Two-sided bounds for a Dirac particle in the Deutsch potential

In the continuum in three dimensions (ħ = c = 1, unit mass), the radial Dirac equations are G′ + κG/r = (1 + E − V)F and F′ − κF/r = (1 − E + V)G, with V = −0.4(1 − e^(−0.2r))/r. Bound the lowest level above −1 for κ = −3 (3d5/2), κ = 2 (3d3/2) and κ = −4 (4f7/2). Errors are relative to the binding energy 1 − E.

Bounds are rounded outwards (lower ones down, upper ones up). Errors come from the printed numbers.

Eliminating F shows that Q = ∫[(G′ + κG/r)²/(1 + E − V) + (1 − E + V)G²] dr vanishes on an eigenfunction. Its denominator is positive for E > −1, as V ≤ 0. Completing the square with any guess y(r) for −F/G gives Q ≥ ∫(1 + y²)(L − E)G² dr, where L = V + (1 − y² + y′ − 2κy/r)/(1 + y²). So E ≥ inf L. Since Q falls as E rises, any G with Q < 0 at a trial energy under 1 puts a level below it (Talman's minimax). Averages are taken in G². From a simple start, and with coefficients from convex optimization, each step adds the term that does best and can be rounded and proved in interval arithmetic, with near ties going to the shorter formula. A few of the others, picked by rank, are compared with it, using unrounded and uncertified optima. The tables give L at a few radii, the lower bound's error, and the time to round and prove it. Errors are measured from the middle of a validated node count's interval.

Take κ = −3 (3d5/2). As V ≥ −0.4/r, E ≥ √(1 − (0.4/3)²) ≥ 0.99107 (6.0%).
1. With y = 0.063, L = V + (0.996031 + 0.378/r)/1.003969 ≥ 0.99124, tightest at r ≈ 23.
2. Adding r/√(100 + r²) removes 96% of the error. That gain would be 93% as large with e^(−0.1r) and 30% with r e^(−0.01r). With y = 0.0085 + 0.05633r/√(100 + r²), y′ + 6y/r = 0.051/r + 0.11266(350 + 3r²)/(100 + r²)^(3/2) and L ≥ 0.991561, tightest at r ≈ 20 and 77.
3. Adding r e^(−0.2r) removes 69% of the error. That gain would be 40% as large with r/(1 + r²) and 19% with r/(20 + r). With y = 0.0124 + 0.05232r/√(100 + r²) − 0.00086r e^(−0.2r), y′ + 6y/r = 0.0744/r + 0.10464(350 + 3r²)/(100 + r²)^(3/2) + 0.000172(r − 35)e^(−0.2r) and L ≥ 0.9915699, tightest at r ≈ 25 and 52.
4. Adding e^(−0.1r) removes 75% of the error. That gain would be 99% as large with r/√(400 + r²) and 74% with 1/(20 + r). With y = 0.017 + 0.0476r/√(100 + r²) − 0.000977r e^(−0.2r) − 0.00292e^(−0.1r), y′ + 6y/r = 0.102/r + 0.0952(350 + 3r²)/(100 + r²)^(3/2) + 0.0001954(r − 35)e^(−0.2r) + 0.000292(r − 60)e^(−0.1r)/r and L ≥ 0.99157297, tightest at r ≈ 21 and 35.
A node count gives 0.991573969 < E < 0.991573970.
step | L(10) | L(18) | L(27) | L(39) | L(60) | error | time
1 | 0.99516 | 0.99140 | 0.99129 | 0.99150 | 0.99170 | 4.0% | 10 ms
2 | 0.991671 | 0.991565 | 0.991571 | 0.991575 | 0.991564 | 0.15% | 0.3 s
3 | 0.9916052 | 0.9915775 | 0.9915701 | 0.9915709 | 0.9915707 | 0.048% | 0.2 s
4 | 0.99157373 | 0.99157331 | 0.99157314 | 0.99157311 | 0.99157910 | 0.012% | 0.3 s
G = r³ e^(−0.12r) has ⟨V⟩ = −689962/44289025 ≈ −0.01557862 and ⟨0.12²/(1.991596 − V)⟩ ≈ 0.00717433, whose sum is below −0.008404, so E ≤ 0.991596 (0.26%). G = r^3.36 e^(−0.136r) has ⟨V⟩ ≈ −0.0157917521 and ⟨(0.36/r − 0.136)²/(1.99157423 − V)⟩ ≈ 0.0073659753, whose sum is below −0.00842577, so E ≤ 0.99157423 (0.0031%). The Schrödinger equation gives about 0.9915986, rest mass included, which these bounds exclude even without the node count.

Take κ = 2 (3d3/2).
1. With y = −2.41/r + 0.06, y′ − 4y/r = 12.05/r² − 0.24/r and L ≥ 0.99109, tightest at r ≈ 22.
2. Adding e^(−0.1r) removes 93% of the error. That gain would be 94% as large with r/√(100 + r²). With y = −2.41/r + 0.0618 − 0.0446e^(−0.1r), y′ − 4y/r = 12.05/r² − 0.2472/r + 0.00446(40 + r)e^(−0.1r)/r and L ≥ 0.991501, tightest at r ≈ 16 and 33.
3. Adding r/√(100 + r²) removes 62% of the error. That gain would be 46% as large with e^(−0.2r). With y = −2.413/r + 0.024 − 0.021e^(−0.1r) + 0.0385r/√(100 + r²), y′ − 4y/r = 12.065/r² − 0.096/r + 0.0021(40 + r)e^(−0.1r)/r − 0.154(75 + r²)/(100 + r²)^(3/2) and L ≥ 0.99152, tightest at r ≈ 29.
A node count gives 0.991531434 < E < 0.991531435.
step | L(10) | L(18) | L(27) | L(39) | L(60) | error | time
1 | 0.99541 | 0.99125 | 0.99118 | 0.99151 | 0.99189 | 5.2% | 70 ms
2 | 0.991861 | 0.991507 | 0.991509 | 0.991513 | 0.991653 | 0.36% | 0.1 s
3 | 0.991525 | 0.991527 | 0.991521 | 0.991537 | 0.991637 | 0.14% | 0.3 s
G = r³ e^(−0.12r) has ⟨V⟩ = −689962/44289025 ≈ −0.01557862 and ⟨(5/r − 0.12)²/(1.991554 − V)⟩ ≈ 0.00713190, whose sum is below −0.008446, so E ≤ 0.991554 (0.27%). G = r^3.33 e^(−0.135r) has ⟨V⟩ ≈ −0.0158119565 and ⟨(5.33/r − 0.135)²/(1.99153183 − V)⟩ ≈ 0.0073437822, whose sum is below −0.00846817, so E ≤ 0.99153183 (0.0047%).

Take κ = −4 (4f7/2). As V ≥ −0.4/r, E ≥ √(1 − (0.4/4)²) ≥ 0.994987 (0.76%).
1. With y = 0.05, L = V + (0.9975 + 0.4/r)/1.0025 ≥ 0.99499, tightest at r ≈ 41.
2. Adding e^(−0.1r) removes 82% of the error. That gain would be 63% as large with r/√(25 + r²). With y = 0.04975 − 0.017e^(−0.1r), y′ + 8y/r = 0.398/r + 0.0017(r − 80)e^(−0.1r)/r and L ≥ 0.9950185, tightest at r ≈ 25 and 53.
3. Adding e^(−0.2r) removes 54% of the error. That gain would be 45% as large with r e^(−0.2r). With y = 0.04964 − 0.0162e^(−0.1r) − 0.033e^(−0.2r), y′ + 8y/r = 0.39712/r + 0.00162(r − 80)e^(−0.1r)/r + 0.0066(r − 40)e^(−0.2r)/r and L ≥ 0.9950218, tightest at r ≈ 44.
A node count gives 0.995024616 < E < 0.995024617.
step | L(20) | L(30) | L(44) | L(61) | L(90) | error | time
1 | 0.995329 | 0.995012 | 0.994991 | 0.994996 | 0.995001 | 0.70% | 20 ms
2 | 0.9950402 | 0.9950223 | 0.9950201 | 0.9950196 | 0.9950294 | 0.12% | 90 ms
3 | 0.9950230 | 0.9950239 | 0.9950218 | 0.9950268 | 0.9950414 | 0.057% | 0.2 s
G = r⁴ e^(−0.099r) has ⟨V⟩ ≈ −0.009862856 and ⟨0.099²/(1.9950258 − V)⟩ ≈ 0.004888567, whose sum is below −0.0049742, so E ≤ 0.9950258 (0.024%). G = r^4.14 e^(−0.102r) has ⟨V⟩ ≈ −0.0098206723 and ⟨(0.14/r − 0.102)²/(1.99502477 − V)⟩ ≈ 0.0048454351, whose sum is below −0.00497523, so E ≤ 0.99502477 (0.0031%).

Without the node counts, the best bounds above put E(2) − E(−3) between −0.000055 and −0.000041, which fixes the sign of this spin–orbit splitting, and E(−4) − E(2) between 0.003489 and 0.003505.